Anticommutation bounds for the Kitaev model on a 14-site fragment of the honeycomb lattice

With Pauli matrices X, Y, Z on 14 sites, H is the sum of
3XᵢXⱼ on i–j = 3–6, 5–8, 7–10, 9–12
YᵢYⱼ on i–j = 2–3, 4–5, 6–7, 8–9, 10–13, 12–14
ZᵢZⱼ on i–j = 1–3, 2–5, 6–9, 10–11, 12–13
Bound its lowest eigenvalue E₀.

Bounds are rounded outwards (lower ones down, upper ones up). Percentages come from the printed bounds.

The 15 terms alone give E₀ ≥ −4×3 − 11×1 = −23. If strings P anticommute in pairs, (Σ cP)² = Σ c². Split H into such groups, and add up their minima:
  3X₃X₆ + Y₂Y₃ + Z₁Z₃ ≥ −√11
  3X₅X₈ + Y₄Y₅ + Z₂Z₅ ≥ −√11
  3X₇X₁₀ + Y₁₀Y₁₃ + Z₁₀Z₁₁ ≥ −√11
  3X₉X₁₂ + Y₈Y₉ + Z₆Z₉ ≥ −√11
  Y₆Y₇ ≥ −1
  Y₁₂Y₁₄ + Z₁₂Z₁₃ ≥ −√2
So E₀ ≥ −4×√11 − 1 − √2 ≥ −15.681.

Halving some terms between two groups does better:
  1.5X₃X₆ + Y₂Y₃ + Z₁Z₃ ≥ −√4.25
  1.5X₃X₆ + Y₆Y₇ + 0.5Z₆Z₉ ≥ −√3.5
  3X₅X₈ + Y₄Y₅ + Z₂Z₅ ≥ −√11
  3X₇X₁₀ + Y₁₀Y₁₃ + Z₁₀Z₁₁ ≥ −√11
  1.5X₉X₁₂ + Y₈Y₉ + 0.5Z₆Z₉ ≥ −√3.5
  1.5X₉X₁₂ + Y₁₂Y₁₄ + Z₁₂Z₁₃ ≥ −√4.25
So E₀ ≥ −2×√4.25 − 2×√3.5 − 2×√11 ≥ −14.499.

From above, take a stabilizer state with X₃X₆ = X₅X₈ = X₇X₁₀ = X₉X₁₂ = −1. The other 11 terms average 0, as each anticommutes with one of these (Y₂Y₃ with X₃X₆, Y₄Y₅ with X₅X₈, Y₆Y₇ with X₃X₆, Y₈Y₉ with X₅X₈, Y₁₀Y₁₃ with X₇X₁₀, Y₁₂Y₁₄ with X₉X₁₂, Z₁Z₃ with X₃X₆, Z₂Z₅ with X₅X₈, …). So E₀ ≤ −4×3 = −12.

A Lanczos vector on 16,384 states certifies E₀ ≤ −13.97053. Relative to that upper bound, the groups are 3.8% off and the stabilizer state 14%. A moment bound minimizes ⟨H⟩ requiring only ⟨O†O⟩ ≥ 0, for O in the span of 1 and:
  the 42 single Paulis (15 moments after symmetry): no gain over −23
  the 15 terms, knowing only which anticommute (Lovász): E₀ ≥ −14.440, 3.4% off
  the terms, with their true products (98 moments): E₀ ≥ −14.440, 3.4% off
  + all strings on a site or bond (126 moments): E₀ ≥ −14.440, 3.4% off
  + products of touching terms (273 moments, 0.1 s): E₀ ≥ −13.9798, 0.066% off
  + products of any two terms (938 moments, 0.6 s): E₀ ≥ −13.97054, <0.001% off

Uncertified means of each type of term:
term | Lovász | last relaxation | a ground state
XX | −0.833 | −0.832 | −0.832
YY | −0.424 | −0.363 | −0.363
ZZ | −0.381 | −0.360 | −0.360